11 repelling beads joined by 10 springs into a tree

Classical beads a to k move in three dimensions. Each of the springs ab, bc, bj, bk, cd, de, dh, di, ef, eg has the energy r²/2, and each of the 55 pairs of beads adds 1/r², r being their distance. Springs can cross. Enclose the lowest energy E₀.

Bounds are rounded outwards (lower ones down, upper ones up), the best c down, and energies in other dimensions up. Unless stated otherwise, gaps come from the printed bounds.

For any w > 0, 1/r² ≥ m(w) − wr²/2 with m = √(2w), and equality at w = 2/r⁴. Giving each pair a weight w leaves Σ m(w) plus a quadratic form in the positions, with the matrix Ω = L − L(w), where L is the springs' graph Laplacian and L(w) that of the weights. So Ω ⪰ 0 proves E₀ ≥ Σ m(w).

Equal weights. The degrees are 1, 4, 2, 4, 3, 1, 1, 1, 1, 1, 1, and det(λ − L) = λ(λ − 1)⁴(λ⁶ − 16λ⁵ + 94λ⁴ − 246λ³ + 276λ² − 108λ + 11). Its lowest nonzero root, 0.1557, must cover the eigenvalue 11w of L(w), so w = 0.01415 (rounded down) and E₀ ≥ 9.25.

Paths. There are 10, 16, 12, 11, 6 pairs at graph distances D = 1, 2, 3, 4, 5. Try w = c/D⁴. By Cauchy–Schwarz a pair's r² is at most D times the sum of r² along a shortest path, so it loads each spring there by c/D³, shared equally among such paths. The loads, divided by c, are
cd: 1 + 4/8 + 8/27 + 11/64 + 6/125 = 2.0162
de: 1 + 5/8 + 7/27 + 5/64 + 6/125 = 2.0104
bc: 1 + 4/8 + 6/27 + 11/64 + 6/125 = 1.9421
dh di: 1 + 3/8 + 3/27 + 3/64 = 1.533
ab bj bk: 1 + 3/8 + 1/27 + 3/64 + 2/125 = 1.4749
ef eg: 1 + 2/8 + 3/27 + 1/64 + 3/125 = 1.4007
Loads up to 1 keep Ω ⪰ 0, so c ≈ 0.4960. The unrounded c gives m ≈ 0.9960, 0.2490, 0.1107, 0.0622, 0.0398 and E₀ ≥ 16.19. Testing Ω directly allows c = 0.5899, for 17.66.

Free weights. E is convex in the Gram matrix of the beads, so its minimum in 10 dimensions is easy to find, and its unrounded distances give the best w, here rounded down.
pairs | D | r | w | m | r in 3D
ab bj bk | 1 | 1.349 | 0.603 | 1.0982 | 1.35
bc | 1 | 1.502 | 0.393 | 0.8866 | 1.50
cd | 1 | 1.526 | 0.368 | 0.8579 | 1.53
de | 1 | 1.539 | 0.356 | 0.8438 | 1.54
dh di | 1 | 1.356 | 0.591 | 1.0872 | 1.36
ef eg | 1 | 1.319 | 0.66 | 1.1489 | 1.32
ac cj ck | 2 | 2.421 | 0.0582 | 0.3412 | 2.42–2.43
aj ak jk | 2 | 2.097 | 0.103 | 0.4539 | 2.09–2.10
bd | 2 | 3.028 | 0.0238 | 0.2182 | 3.03
ce | 2 | 2.751 | 0.0349 | 0.2642 | 2.75
ch ci | 2 | 2.313 | 0.0698 | 0.3736 | 2.32
df dg | 2 | 2.590 | 0.0444 | 0.2980 | 2.61
eh ei | 2 | 2.310 | 0.0702 | 0.3747 | 2.33
fg | 2 | 2.026 | 0.118 | 0.4858 | 1.99
hi | 2 | 2.107 | 0.101 | 0.4494 | 2.07
ad dj dk | 3 | 3.819 | 0.0094 | 0.1371 | 3.81–3.83
be | 3 | 4.169 | 0.00661 | 0.1150 | 4.17
bh bi | 3 | 3.640 | 0.0113 | 0.1503 | 3.65
cf cg | 3 | 3.682 | 0.0108 | 0.1470 | 3.69
fh fi gh gi | 3 | 3.202 | 0.019 | 0.1949 | 2.90–3.54
ae ej ek | 4 | 4.898 | 0.00347 | 0.0833 | 4.76–5.17
ah ai hj hk ij ik | 4 | 4.369 | 0.00549 | 0.1048 | 4.14–4.73
bf bg | 4 | 5.008 | 0.00317 | 0.0796 | 5.01
af ag fj fk gj gk | 5 | 5.689 | 0.0019 | 0.0616 | 5.31–6.07
Ω has the diagonal 0.105, 1.739, 0.868, 1.953, 1.132, 0.12, 0.12, 0.102, 0.102, 0.105, 0.105, and exact elimination finds only the positive pivots 0.105, 0.240, 0.211, 0.545, 0.683, 0.001, 0.0005, 0.0007, 0.0003, 0.001. So E₀ ≥ 19.558. Weights of 14 digits (0.01 s) give 19.573, and with the best of 150 descents in 3D,
19.573 ≤ E₀ ≤ 19.598.

Relative to the upper bound, the gap is 53% with equal weights, 17% with paths, 9.9% with the best c and 0.13% with free weights. The relaxed optimum spans 6 dimensions (numerically), with Σx² = 48.6, 6.12, 2.22, 2.20, 2.20, 2.05 along its principal axes. The trial has Σx² = 48.8, 8.49, 6.32. Of the gap, from unrounded values, 0.5% is the quadratic form Ω, and the tangents lose 99.5%, led by the rows of fh (65.7%), ah (17.9%) and af (9.2%). The best energies found in 1D (38.984) and in 2D (19.960) obey the same bound.